Vibrational levels v = 0 to 8 of ¹⁴N³⁵Cl⁺

The ²Π state of ¹⁴N³⁵Cl⁺, not rotating and with electron spin ignored, is modelled in cm⁻¹ on the whole line by

H = −8.919 d²/dx² + V, V = 36850y² + 4700y³ − 600y⁴ − 6100y⁵ + 700y⁶, y = 1 − e⁻ˣ < 1.

Here x = 2.3(r − 1.495) for a bond length r in Å, and the reduced mass 9.999 u gives the kinetic coefficient K = 8.919. V was fitted to B3LYP/def2-TZVPP energies from 1.31 to 1.81 Å (rms error 10 cm⁻¹ about its unrounded minimum) and made to keep a single well outside that range; the rounded numbers define H.

Enclose the eigenvalues E₀ < … < E₈. Could a single Morse curve have these 9 levels? All claims are about this model, not about experiment.

Bounds, including derived ones and any figure marked "at least", are rounded outwards (lower ones down, upper ones up). Unless stated otherwise, widths and differences come from the printed numbers.

A lower bound on E₈ from a trial function needs one on E₉ first. The Morse curve M = 35400(y + 0.002)² − 4 lies under V, since V − M ≈ 3.858 − 141.6y + 1450y² + 4700y³ − 600y⁴ − 6100y⁵ + 700y⁶ is never negative for y ≤ 1 (Sturm's theorem). Its levels, 1126.049(v + ½) − 8.919(v + ½)² − 4, are lower bounds by the min–max principle: E₀ ≥ 556.7, E₁ ≥ 1665.0, E₂ ≥ 2755.3, E₃ ≥ 3827.9, E₄ ≥ 4882.6, E₅ ≥ 5919.4, E₆ ≥ 6938.4, E₇ ≥ 7939.6, E₈ ≥ 8923.0 and E₉ ≥ 9888.5.

As trial functions take φ_v = exp(−(64.27 − v)x − 64.3e⁻ˣ) L_v^(128.54 − 2v)(128.6e⁻ˣ), with L a Laguerre polynomial. They are the eigenfunctions of a Morse curve close to 36876(y + 0.00731)², and their mean energies ε and variances σ² are rational. Kato's inequalities, ε − σ²/(β − ε) ≤ E_v ≤ ε + σ²/(ε − α) for E_(v−1) ≤ α < ε < β ≤ E_(v+1), pass each level's best bound so far to its neighbour. Going down, the first step is 9170.85 − 4759/(9888.5 − 9170.85) for E₈. Going up from E₀ ≤ 572.5, the first step is 1702.64 + 3368/1130.14 for E₁.

v | ε | σ² | lower | upper
0 | 572.47 | 1514 | 571.1 | 572.5
1 | 1702.64 | 3368 | 1699.6 | 1705.7
2 | 2817.62 | 3512 | 2814.4 | 2820.8
3 | 3917.08 | 2943 | 3914.3 | 3919.8
4 | 5000.69 | 2325 | 4998.5 | 5002.9
5 | 6068.16 | 2064 | 6066.1 | 6070.1
6 | 7119.19 | 2364 | 7116.8 | 7121.5
7 | 8153.51 | 3279 | 8150.2 | 8156.7
8 | 9170.85 | 4759 | 9164.2 | 9175.6

Lehmann's method uses all functions at once: if (H − λ)(H − 9888.5) is negative on a j-dimensional space, at least j levels lie between λ and 9888.5, and as at most 9 lie below that, E_(9−j) > λ. Take exp(−(56.27 + k)x − 64.3e⁻ˣ) for k = 0, …, N − 1, which span φ₀ to φ₈ at N = 9. With Ritz values from above, the widths for some of the levels, in parts per million of the fundamental (1131 cm⁻¹), are as follows. The first row is the table above, and the others are taken before rounding. Only the first row's time includes optimizing the exponents.

functions | E₀ | E₁ | E₄ | E₆ | E₇ | E₈ | time
one each | 1200 | 5400 | 3900 | 4200 | 5700 | 10000 | 1.1 s
N = 9 | <0.001 | 0.0015 | 17 | 490 | 1000 | 4000 | 10 ms
N = 13 | <0.001 | <0.001 | 0.0020 | 0.031 | 0.12 | 53 | 10 ms
N = 17 | <0.001 | <0.001 | <0.001 | <0.001 | <0.001 | 0.013 | 20 ms

For v = 2, 3 and 4, ε is provably below E_v (by up to 0.31), so the mean alone would have been a false upper bound. The best of these enclosures for ¹⁴N³⁵Cl⁺, rounded outwards, are:

v | E_v | E_v − 2E_(v−1) + E_(v−2)
0 | [571.1704, 571.1705] | –
1 | [1702.3229, 1702.3230] | –
2 | [2817.7950, 2817.7951] | [−15.6806, −15.6802]
3 | [3917.3920, 3917.3921] | [−15.8753, −15.8749]
4 | [5000.9107, 5000.9108] | [−16.0785, −16.0781]
5 | [6068.1404, 6068.1405] | [−16.2892, −16.2888]
6 | [7118.8653, 7118.8654] | [−16.5050, −16.5046]
7 | [8152.8661, 8152.8662] | [−16.7243, −16.7239]
8 | [9169.9214, 9169.9215] | [−16.9457, −16.9453]

A Morse spectrum has equal second differences, so these levels are not one. Extrapolating it from the lowest three gives 28E₂ − 48E₁ + 21E₀ for v = 8. That lies in [9181.3344, 9181.3441], and is too high by at least 11 cm⁻¹.

Gaps and ratios use the printed bounds unless stated. Intermediate decimals and uncertified values are each rounded from full precision.